The magnetization curve of a spin-(1, ½) Heisenberg strip with two sites, one square and four pentagons per cell

Each cell n ∈ ℤ has spins aₙ and bₙ of lengths 1 and ½ (ħ = 1), and

H = H₀ − h Sᶻ_total, with H₀ = Σₙ [aₙ·aₙ₊₁ + 2 (aₙ·bₙ₊₁ + bₙ·aₙ₊₂ + bₙ·bₙ₊₂)].

Bound M, the ground state's Sᶻ per cell, for h ≥ 0.

Bounds on energies, M and h are rounded outwards (lower ones down, upper ones up). Widths come from the printed bounds.

Let e(h) be the ground-state energy per cell. At h = 6.75, the translates of

K = a₂·a₃ + 2 a₂·b₃ + 2 b₁·a₃ + 2 b₁·b₃ − 3.375 aᶻ₂ − 3.375 aᶻ₃ − 3.375 bᶻ₁ − 3.375 bᶻ₃

add up to H. The cluster also holds b₂, which this operator leaves free but the sectors count. The lowest sectors of K begin at −7.875 for total Sᶻ = ½ (18 states), −8.25 for 3/2 (12), −8.25 for 5/2 (5) and −6.625 for 7/2 (1). So e(6.75) ≥ −8.25.

Below, L ≤ e comes in the same way from clusters of up to nine spins, with optimized weights. These are separate certificates, which are not printed, and L(6.75) = −7.516 improves on the bound from K. A matrix-product state with ⟨H₀⟩ ≤ ε and magnetization m (both rounded safely) gives e ≤ U = ε − hm, rounded up. Reversing all spins shows that M ≥ 0 for h > 0. A ground state at h is a trial state at h′, so (h′ − h)M ≤ U(h) − L(h′), and the best h′ on each side gives the last column. A cluster certificate proves M = 1.5 for h > 9.199.

h | ε | m | U | L | proved M
0 | −3.6588 | 0 | −3.6588 | −4.12 | within ±0.38
0.75 | −3.6121 | 0.1217 | −3.7033 | −4.168 | 0 to 0.49
1.5 | −3.4866 | 0.2295 | −3.8308 | −4.295 | 0 to 0.61
2.25 | −3.2484 | 0.356 | −4.0494 | −4.505 | 0 to 0.72
3 | −2.9274 | 0.4791 | −4.3647 | −4.802 | 0.08 to 0.83
3.75 | −2.5735 | 0.5833 | −4.7608 | −5.186 | 0.20 to 0.92
4.5 | −2.0432 | 0.7122 | −5.2481 | −5.66 | 0.33 to 1.01
5.25 | −1.4719 | 0.8294 | −5.8262 | −6.233 | 0.45 to 1.10
6 | −0.5047 | 1 | −6.5047 | −6.849 | 0.58 to 1.17
6.75 | −0.411 | 1.0139 | −7.2548 | −7.516 | 0.70 to 1.25
7.5 | 0.6563 | 1.1666 | −8.0932 | −8.306 | 0.82 to 1.31
8.25 | 1.3112 | 1.25 | −9.0013 | −9.122 | 0.99 to 1.40
9 | 2.8625 | 1.4301 | −10.0084 | −10.049 | 1.18 to 1.49
9.75 | 3.5 | 1.5 | −11.125 | −11.125 | 1.5

The trial magnetization rises at every step of this grid until it saturates.

At h = 4.5, the rows 2.25 and 6.75 give (−4.505 + 5.2481)/2.25 ≤ M ≤ (−5.2481 + 7.516)/2.25. That interval depends on the cluster (a run of sites in the order a₁, b₁, a₂, …) as follows.

best of up to three clusters of each length, by the sum of both L | L(2.25) | L(6.75) | M(4.5) | width, as a part of saturation | time
b₁…b₃ | −5.873 | −8.25 | 0 to 1.34 | 89% | 0.07 s
a₁…b₃ | −5.677 | −8.145 | 0 to 1.29 | 86% | 0.2 s
a₁…a₄ | −5.135 | −8.024 | 0.05 to 1.24 | 79% | 0.3 s
a₁…b₄ | −4.696 | −7.826 | 0.24 to 1.15 | 61% | 0.9 s
first table (up to 9 spins) | −4.505 | −7.516 | 0.33 to 1.01 | 45% | 2 s

The rounded table can't prove an exactly flat plateau, but it limits how wide one can be. A state of magnetization M has ⟨H₀⟩ ≥ L + hM for every row of the first table. To be a ground state it must lie at or below every trial energy, which is possible only between the fields listed here for chosen values of M.

M | ⟨H₀⟩ ≥ | lowest h | highest h
0 | −4.12 | 0 | (−3.2484 + 4.12)/0.356 ≤ 2.45
1/2 | −3.302 | (−3.302 + 3.6121)/(0.5 − 0.1217) ≥ 0.81 | (−1.4719 + 3.302)/(0.8294 − 0.5) ≤ 5.56
1 | −0.766 | (−0.766 + 2.0432)/(1 − 0.7122) ≥ 4.43 | (1.3112 + 0.766)/(1.25 − 1) ≤ 8.31